Dicke model of 20 + 5 qubits with a diamagnetic term and a direct dipole coupling

Qubits with Pauli matrices X, Y, Z form groups of N = 20 and 5, and Σₛ sums over group s. They couple to an untruncated mode through q = a + a† and yₛ = ΣₛXᵢ/√Nₛ. In units of a's quantum,
H = a†a + 0.5Σ₁Zᵢ + 2Σ₂Zᵢ + 0.25q² + 0.4qy₁ + 0.2qy₂ + 0.25y₁y₂.
Enclose the ground energy E over all spin sectors, and ⟨q²⟩.

Bounds and percentage ranges are rounded outwards (lower ends down, upper ends up), and product states' energies are rounded up. Gaps and percentage errors come from the printed numbers.

With |A|² = A†A, a†a = |a − a†|²/4 + q²/4 − 1/2, so the commuting coordinates x = (q, y₁, y₂) have the potential xᵀKx/4, with K = [2, 0.8, 0.4; 0.8, 0, 0.5; 0.4, 0.5, 0]. The qubits' splittings are Δ = 1, 4. If each group were an oscillator (Holstein–Primakoff), the squared frequencies would be the eigenvalues of diag(1, 1, 4)(K + diag(0, 1, 4)), so z³ − 19z² + 47.72z − 20.4 = 0 and z ≈ 0.541, 2.34, 16.1. The unrounded roots estimate E as (Σ√z − 6)/2 − 20 ≈ −19.859929. A product state with ⟨X⟩ = 0, 0, and each mode in its best Gaussian state, gives E ≤ −19.79289. Ritz's method on 2976 permutation-symmetric states about it gives E ≤ −19.85944, a gain of C ≈ 0.0666.

From below, subtract |A|²/4 for one operator A on each mode and each qubit, as if the ground state were a Gaussian in x.
For a: A = (a − a†) + 1.366q + 0.338y₁ + 0.069y₂. Its commutator leaves (1.366 − 1)/2 = 0.183.
For a qubit of group 1: A = −icY + 1.006(X − y₁/√20) + (0.336q + 0.926y₁ + 0.097y₂)/√20. Its own X has the weight 1.006 + (0.926 − 1.006)/20 = 1.002, so c = 1/1.002 ≈ 0.998004 makes the commutator supply 0.5Z. In the sum over the group, Σ(X − y/√N)² = N − y² and its cross terms cancel, so the group costs 20(c² + 1.006²)/4 ≤ 10.04024.
For a qubit of group 2: A = −icY + 2.002(X − y₂/√5) + (0.137q + 0.194y₁ + 1.998y₂)/√5. Its own X has the weight 2.002 + (1.998 − 2.002)/5 = 2.0012, so c = 4/2.0012 ≈ 1.998801, and the cost is 5(c² + 2.002²)/4 ≤ 10.00402.
Let W's rows be the linear forms in x that end each A. What is left of K is
K + diag(0, 1.006², 2.002²) − WᵀW = [0.002379, 0.000578, −0.000572; 0.000578, 0.00268, −0.000756; −0.000572, −0.000756, 0.00183].
That is positive semidefinite, with the nonzero pivots 0.0024, 0.0025, 0.0015, so E ≥ 0.183 − 10.04024 − 10.00402 = −19.86126.

With more digits, and with parts of W left out:
restriction | lower bound | gap/C | time
no x in the mode's A (adiabatic) | −20.513 | 9.8 | 20 ms
W diagonal | −20.340 | 7.2 | 20 ms
no q in the qubits' A | −19.908 | 0.73 | 20 ms
no y in the mode's A | −19.929 | 1.0 | 20 ms
no restriction | −19.85955 | 0.0017 | 20 ms
The oscillator estimate is too low by 0.56% to 0.74% of C.

Re-optimized squares give H + 0.01q² ≥ −19.85156 and H − 0.01q² ≥ −19.86765. Subtracting E ≤ −19.85944 and dividing shows 0.788 ≤ ⟨q²⟩ ≤ 0.821 in the ground state, where a's vacuum has 1.

With one thing changed, and C taken afresh in each row:
change | product state's ⟨X⟩ | its energy | oscillator estimate | E | gap/C
mode–qubit couplings × 0.25 | 0, 0 | −19.792893 | −19.808682 | [−19.808655, −19.808642] | 8.3e-4
× 0.5 | 0, 0 | −19.792893 | −19.818081 | [−19.818026, −19.818007] | 7.6e-4
× 0.75 | 0, 0 | −19.792893 | −19.834608 | [−19.834468, −19.834430] | 9.1e-4
× 1.5 | 0, 0 | −19.7928 | −19.9568 | [−19.9530, −19.9515] | 0.0095
× 2 | 0.628, 0.048 | −20.109 | unstable | [−20.415, −20.310] | 0.52
each N × 4 | 0, 0 | −79.792893 | −79.859929 | [−79.859834, −79.859805] | 4.3e-4
each N × 20 | 0, 0 | −399.7928932 | −399.8599292 | [−399.8599120, −399.8599043] | 1.1e-4